Lower bounds from smaller clusters, for t d p π⁻ π⁻

Five point charges move in continuous three-dimensional space, with H = Σ pᵢ²/2mᵢ + Σᵢ<ⱼ qᵢqⱼ/rᵢⱼ and ħ = 1. Particles 1 to 5 are t, d, p, π⁻, π⁻, with charges +1, +1, +1, −1, −1 and masses 26.58, 17.75, 8.88, 1.321, 1.321 in muon masses, so that energies are in muonic hartree. Only Coulomb forces act, and nothing decays. E is the bottom of the spectrum, at zero total momentum, with identical particles symmetric in space. Labels such as 14 name groups of particles. Bound E by splitting H.

Bounds are rounded outwards (lower ones down, upper ones up), with each ν in the sums over pairs rounded down. Gaps, and percentages of them, come from the printed numbers.

If H is split into pieces, E is at least the sum of their ground energies. An attraction −g/r with kinetic energy νk²/2, where the momentum k is conjugate to the separation, has the ground energy −g²/(2ν). An isolated pair has ν = 1/mᵢ + 1/mⱼ:
attracting pairs | g | ν | energy alone
14, 15 | 1 | 1/26.58 + 1/1.321 | −0.6292
24, 25 | 1 | 1/17.75 + 1/1.321 | −0.6147
34, 35 | 1 | 1/8.88 + 1/1.321 | −0.5750

Drop the repulsions (12, 13, 23, 45) and divide each particle's kinetic energy equally among its attractions. Rounded down, the pairs get ν₁₄ = ν₁₅ = 0.2711; ν₂₄ = ν₂₅ = 0.2805; ν₃₄ = ν₃₅ = 0.3086, so E ≥ −½[2 × 1/0.2711 + 2 × 1/0.2805 + 2 × 1/0.3086] ≥ −10.4942. Better, particle 1 gives 0.5 to 14 and 0.5 to 15; 2 gives 0.5 to 24 and 0.5 to 25; 3 gives 0.5 to 34 and 0.5 to 35; 4 gives 0.35 to 14, 0.34 to 24 and 0.31 to 34; 5 gives 0.35 to 15, 0.34 to 25 and 0.31 to 35. Then ν₁₄ = ν₁₅ = 0.2837; ν₂₄ = ν₂₅ = 0.2855; ν₃₄ = ν₃₅ = 0.2909, and E ≥ −½[2 × 1/0.2837 + 2 × 1/0.2855 + 2 × 1/0.2909] ≥ −10.4651.

At zero total momentum p₁ can be eliminated, and any combination Σcₙpₙ with cⱼ − cᵢ = 1 (and c₁ = 0) is conjugate to the separation of i and j. A semidefinite program picks
k₁₄ = 0.232p₂ + 0.252p₃ + p₄ + 0.159p₅, ν₁₄ = 0.386
k₁₅ = 0.232p₂ + 0.252p₃ + 0.159p₄ + p₅, ν₁₅ = 0.386
k₂₄ = −0.258p₂ + 0.027p₃ + 0.742p₄ − 0.071p₅, ν₂₄ = 0.392
k₂₅ = −0.258p₂ + 0.027p₃ − 0.071p₄ + 0.742p₅, ν₂₅ = 0.392
k₃₄ = 0.007p₂ − 0.348p₃ + 0.652p₄ − 0.081p₅, ν₃₄ = 0.413
k₃₅ = 0.007p₂ − 0.348p₃ − 0.081p₄ + 0.652p₅, ν₃₅ = 0.413
To three decimals, Σνk² is 0.094p₂² + 0.15p₃² + 0.792p₄² + 0.792p₅² + 0.075p₂·p₃ + 0.075p₂·p₄ + 0.075p₂·p₅ + 0.076p₃·p₄ + 0.076p₃·p₅ + 0.076p₄·p₅, and twice the kinetic energy is 0.094p₂² + 0.15p₃² + 0.795p₄² + 0.795p₅² + 0.075p₂·p₃ + 0.075p₂·p₄ + 0.075p₂·p₅ + 0.075p₃·p₄ + 0.075p₃·p₅ + 0.075p₄·p₅. Unrounded, the latter minus the former is positive semidefinite. So E ≥ −½[2 × 1/0.386 + 2 × 1/0.392 + 2 × 1/0.413] ≥ −7.5631.

A triple can also keep part of a repulsion. Each takes a positive part of the kinetic form, which fixes its three ν (rounded here, with their shares of the isolated values; the rest of each is spent in triples that lack that pair). Its energy is at least inf (hφ)/φ for its Hamiltonian h and any φ > 0 (Barta). Here log φ is a polynomial of 255 terms in compactified distances, and Bernstein expansions verify the infimum. With optimized shares:
145: potential −0.21/r₁₄ − 0.21/r₁₅ + 0.36/r₄₅, with ν₁₄ = 0.1068 (13%), ν₁₅ = 0.1068 (13%), ν₄₅ < 0.0001. Its pair 14 alone would have −0.2065, and the triple is above −0.20685.
245: potential −0.2/r₂₄ − 0.2/r₂₅ + 0.34/r₄₅, with ν₂₄ = 0.1061 (13%), ν₂₅ = 0.1061 (13%), ν₄₅ < 0.0001. Its pair 24 alone would have −0.1885, and the triple is above −0.18895.
345: potential −0.15/r₃₄ − 0.15/r₃₅ + 0.3/r₄₅, with ν₃₄ = 0.09304 (11%), ν₃₅ = 0.09304 (11%), ν₄₅ < 0.00001. Its pair 34 alone would have −0.1209, and the triple is above −0.12109.
124 (and likewise 125): potential −0.4/r₁₄ − 0.41/r₂₄ + 0.5/r₁₂, with ν₁₄ = 0.2505 (32%), ν₂₄ = 0.2632 (32%), ν₁₂ = 0.0002 (0.21%). Its pair 24 alone would have −0.3193, and the triple is above −0.32055.
134 (and likewise 135): potential −0.39/r₁₄ − 0.43/r₃₄ + 0.5/r₁₃, with ν₁₄ = 0.2394 (30%), ν₃₄ = 0.2910 (33%), ν₁₃ = 0.0037 (2.5%). Its pair 34 alone would have −0.3177, and the triple is above −0.32038.
234 (and likewise 235): potential −0.39/r₂₄ − 0.42/r₃₄ + 0.5/r₂₃, with ν₂₄ = 0.2431 (30%), ν₃₄ = 0.2820 (32%), ν₂₃ = 0.0014 (0.83%). Its pair 34 alone would have −0.3128, and the triple is above −0.31473.
So E ≥ −0.20685 − 0.18895 − 0.12109 − 2 × 0.32055 − 2 × 0.32038 − 2 × 0.31473 ≥ −2.4283.

From above, 300 correlated Gaussians give E ≤ −1.4430, in ball arithmetic. Relative to that energy:
pieces | E ≥ | gap | seconds
pairs, equal shares | −10.4942 | 627% | –
pairs, tuned shares | −10.4651 | 625% | –
pairs, mixed momenta | −7.5631 | 424% | 0.03
triples | −2.4283 | 68% | 120
Thus −2.4283 ≤ E ≤ −1.4430, from the row for triples. Triples close 84% of the gap that pairs leave.

The rest is uncertified. The triples' own trial energies add up to −2.4162, so up to about 1.2% of their gap comes from bounding them, and the rest from the splitting. With the repulsions dropped, the best triples would give about −7.21. In the Gaussian state the repulsion is 0.628 (12), 0.547 (13), 0.525 (23) and 0.628 (45), or 38% of the pairs' gap of 6.1201. Each triple's mean in that state exceeds its bound. The last column is the loss, relative to |E|, of the best splitting without that triple and its copies.
triple | mean | excess, over all copies | loss without it
145 | −0.05468 | 0.15217 | 8.3%
245 | −0.04490 | 0.14405 | 7.5%
345 | 0.01742 | 0.13851 | 5.7%
124 (×2) | −0.23089 | 0.17932 | 47%
134 (×2) | −0.22897 | 0.18282 | 39%
234 (×2) | −0.22060 | 0.18826 | 36%

The relaxations' optimal ⟨1/r⟩, beside the Gaussian state's:
pairs | coupling | pairs' optimum | triples' optimum | Gaussians
12 | +1 | dropped | 0.28 | 0.628
13 | +1 | dropped | 0.19 | 0.547
14, 15 | −1 | 2.59 | 0.99 | 0.938
23 | +1 | dropped | 0.15 | 0.525
24, 25 | −1 | 2.55 | 0.94 | 0.900
34, 35 | −1 | 2.42 | 0.80 | 0.769
45 | +1 | dropped | under 0.005 | 0.628